Two qubits with ZZ coupling, and one mode with transverse coupling

With Pauli matrices X, Y, Z and an untruncated oscillator a, in units of a's quantum,
H = 0.25(Z₁ + Z₂) + 0.25Z₁Z₂ + a†a + 0.4(X₁ + X₂)(a + a†).
Bound the ground energy E from below, by sums of squares and by constraints on the ground state's moments.

Bounds are rounded outwards (lower ones down, upper ones up). Gaps and percentages come from the printed numbers, unless stated otherwise.

H is real and commutes with Z₁Z₂(−1)^(a†a) and the relabelling (2 → 1, 1 → 2). A Ritz state with up to 10 quanta gives E ≤ −0.76861327, which is S ≈ 0.519 below the uncoupled level at −0.250. Dropping the square A†A with A = 0.4(X₁ + X₂) + a leaves −0.32 + 0.25(Z₁ + Z₂) − 0.32X₁X₂ + 0.25Z₁Z₂, so E ≥ −0.8900, a gap of 0.23 S.

Any other squares A†A may be dropped too, if what remains acts on the qubits alone. Letting A combine a, a† and qubit operators of the same symmetry gives −0.7971, closing 77% of that gap. Further terms in A, the best pair first, with the runners-up in brackets:
Z₁Z₂a and Z₁Z₂a†: −0.7743, 95% closed (in their place, the pair with Y₁Y₂a would reach about −0.7756 and that with X₁X₂a −0.7966).

Allowing every A that is linear in the oscillator is the same as minimizing ⟨H⟩ over moments of degree 2 with all ⟨A†A⟩ ≥ 0, and gives −0.7743. An eigenstate also has ⟨[H, O]⟩ = 0, which that optimum violates. Of the most violated cases, these four gain most, with shares from unrounded bounds:
[H, X₁a] = −0.4 − 0.4X₁X₂ − X₁a + 0.5iY₁a + 0.5iY₁Z₂a has the mean 0.023. Imposed alone, it closes 8.6% of what is left.
[H, X₁X₂a²] = −0.8(X₁a + X₂a) − 2X₁X₂a² + 0.5i(X₁Y₂a² + Y₁X₂a²) has the mean 0.028. Imposed alone, it closes 2.0% of what is left.
[H, iY₁Z₂a] = 0.4(Y₁Y₂ − Z₁Z₂) + 0.5X₁a + 0.5X₁Z₂a − iY₁Z₂a + 0.8(Y₁Y₂a² + Y₁Y₂a†a − Z₁Z₂a² − Z₁Z₂a†a) has the mean 0.023. Imposed alone, it closes under 1% of what is left.
[H, X₁Z₂a] = −0.4Z₂ − 0.4iX₁Y₂ + 0.5iY₁a − X₁Z₂a + 0.5iY₁Z₂a − 0.8i(X₁Y₂a² + X₁Y₂a†a) has the mean −0.0050. Imposed alone, it closes under 1% of what is left.
A ground state has ⟨O†[H, O]⟩ ≥ 0 as well, since O cannot lower its energy. One case limits the fourth moment:
O = a²: ⟨0.8(X₁a†²a + X₂a†²a) + 2a†²a²⟩ ≤ 0.

In the table O runs over the products whose commutator fits the degree, and ⟨Oᵢ†[H, Oⱼ]⟩ is a positive matrix.
constraints | moments | lower bound | gap/S | time
degree 2: squares | 19 | −0.7743 | 0.011 | 10 ms
and [H, O] | 19 | −0.76899 | 7.3e-4 | 10 ms
and O†[H, O] | 19 | −0.76896 | 6.7e-4 | 30 ms
degree 4: squares alone | 44 | −0.7743 | 0.011 | 30 ms
and O†[H, O] for O = a² | 44 | −0.768690 | 1.5e-4 | 20 ms
and [H, O] | 44 | −0.7686201 | 1.3e-5 | 30 ms
and O†[H, O] | 44 | −0.76861337* | 1.9e-7 | 90 ms
*Proved, but the solver was too inaccurate to tell whether these constraints give more.
Squares of degree 4 alone gain nothing, as their quartic terms cannot cancel. The solver's residuals are bounded with the ground state's ‖aᵏψ‖ ≤ 0.8ᵏ, which follows from taking those powers for O. Maximizing ⟨H⟩ under the last row's constraints gives E ≤ −0.7686131 with no trial state.

With ⟨H⟩ held below the Ritz bound, the sixth row encloses these moments of the equal mixture of ground states:
moment | first row's optimum (uncertified) | proved
⟨Z₁⟩ | −0.114 | [−0.1325, −0.1322]
⟨Z₁Z₂⟩ | −0.453 | [−0.4174, −0.4169]
⟨X₁a⟩ | −0.708 | [−0.6938, −0.6937]
⟨a²⟩ | 0.566 | [0.5549, 0.5551]
⟨a†a⟩ | 0.529 | [0.5118, 0.5119]